Young-diagram inequalities for an SU(3) strip with five sites, two triangles and one pendant site per cell

For each n ∈ ℤ, the sites aₙ, bₙ, cₙ, dₙ and fₙ have three states (colours), P swaps two sites, and

H = Σₙ [3 [P(aₙ, bₙ) + P(bₙ, dₙ) + P(bₙ, fₙ) + P(dₙ, bₙ₊₁) + P(fₙ, bₙ₊₁)] + 4 [P(aₙ, cₙ) + P(dₙ, fₙ)]].

Bound the ground-state energy per cell, e, in exact rationals.

Bounds and percentage ranges are rounded outwards (lower ends down, upper ends up). The gap and percentages come from the printed bounds.

Averaged over n, let x = ⟨P(aₙ, bₙ)⟩, y = ⟨P(aₙ, cₙ)⟩, z = ⟨P(bₙ, dₙ) + P(bₙ, fₙ) + P(dₙ, bₙ₊₁) + P(fₙ, bₙ₊₁)⟩/4 and u = ⟨P(dₙ, fₙ)⟩, so that e = 3x + 4y + 12z + 4u. A block here is two groups of sites, with one coupling inside each and one between them. The sum P(A) of all swaps in a group equals Σ(column − row) over the boxes of its Young diagram, which has at most three rows and is written by row lengths. The swaps across are P(A; B) = P(A ∪ B) − P(A) − P(B), and α⊗β → γ gives the diagrams of A, B and A ∪ B. A block's lowest level, averaged over its images under the lattice's symmetries, is a linear inequality on the means, and a linear program combines these.

Single bonds give x ≥ −1, y ≥ −1, z ≥ −1 and u ≥ −1, so e ≥ −3 − 4 − 12 − 4 = −23. Such blocks of three gain nothing in x, y, z and u alone.

Blocks of four sites:
- P(b₁, b₂; d₁, f₁) is least for [11]⊗[2] → [211], at −2 + 1 − 1 = −2, tied with [2]⊗[11] → [211] and [2]⊗[2] → [22], so z ≥ −1/2 (the last optimum had −1).
Then e = 3x + 4y + 12z + 4u ≥ −3 − 4 − 6 − 4 = −17. An optimal point is x = −1, y = −1, z = −1/2, u = −1.

Blocks of five sites:
- P(d₁, f₁, a₂, d₂; b₂) is least for [22]⊗[1] → [221], at −2 − 0 = −2, tied with [31]⊗[1] → [311], so x + 3z ≥ −2 (was −5/2).
Then e = 3(x + 3z) + 4y + 3z + 4u ≥ −6 − 4 − 3/2 − 4 = −31/2 = −15.5. An optimal point is x = −1/2, y = −1, z = −1/2, u = −1.

Blocks of six sites:
- P(d₁, f₁, a₂, d₂, f₂; b₂) is least for [32]⊗[1] → [321], at 0 − 2 = −2, tied with [41]⊗[1] → [411], so x + 4z ≥ −2 (was −5/2).
Then e = 3(x + 4z) + 4y + 4u ≥ −6 − 4 − 4 = −14. An optimal point is x = 0, y = −1, z = −1/2, u = −1.

All two-group blocks of up to six among seven consecutive sites (ordered a₁, b₁, c₁, d₁, f₁, a₂, …), with 17 unknowns, stay at −14.

From above, take products of antisymmetrized blocks. A swap is −1 inside one, and between blocks its mean is the chance of equal colours. Periods of 1 and 2 cells were searched.
- Single sites, repeated every cell: give colour 1 to a₁, d₁, colour 2 to b₁, c₁ and colour 3 to f₁. Then x = 0, y = 0, z = 0 and u = 0, so e ≤ 0.
- Pairs, repeated every cell: antisymmetrize a₁c₁ in colours {1, 2} and d₁f₁ in colours {1, 2}; give colour 3 to b₁. Then x = 0, y = −1, z = 0 and u = −1, so e ≤ −8.
- Up to three sites, repeated every cell: antisymmetrize a₁c₁ in colours {1, 2} and b₁d₁f₁ in a singlet. Then x = 1/3, y = −1, z = (−2×1 + 2×1/3)/4 = −1/3 and u = −1, so e ≤ −11.

Numerically, weighted clusters of 9 sites certify e ≥ −13.703 (0.4 s for the best cluster tried), and a matrix-product state of bond dimension 32 certifies e ≤ −12.770 (3 s). The gap between the rational bounds −14 and −11 is 3.00, about 15% of the best upper bound's depth below the infinite-temperature energy of 23/3. By the numerical bounds, the rational lower bound's own error is 9 to 41% of that gap.

The matrix-product state has x = −0.259, y = −0.970, z = −0.343 and u = −1.000 (uncertified).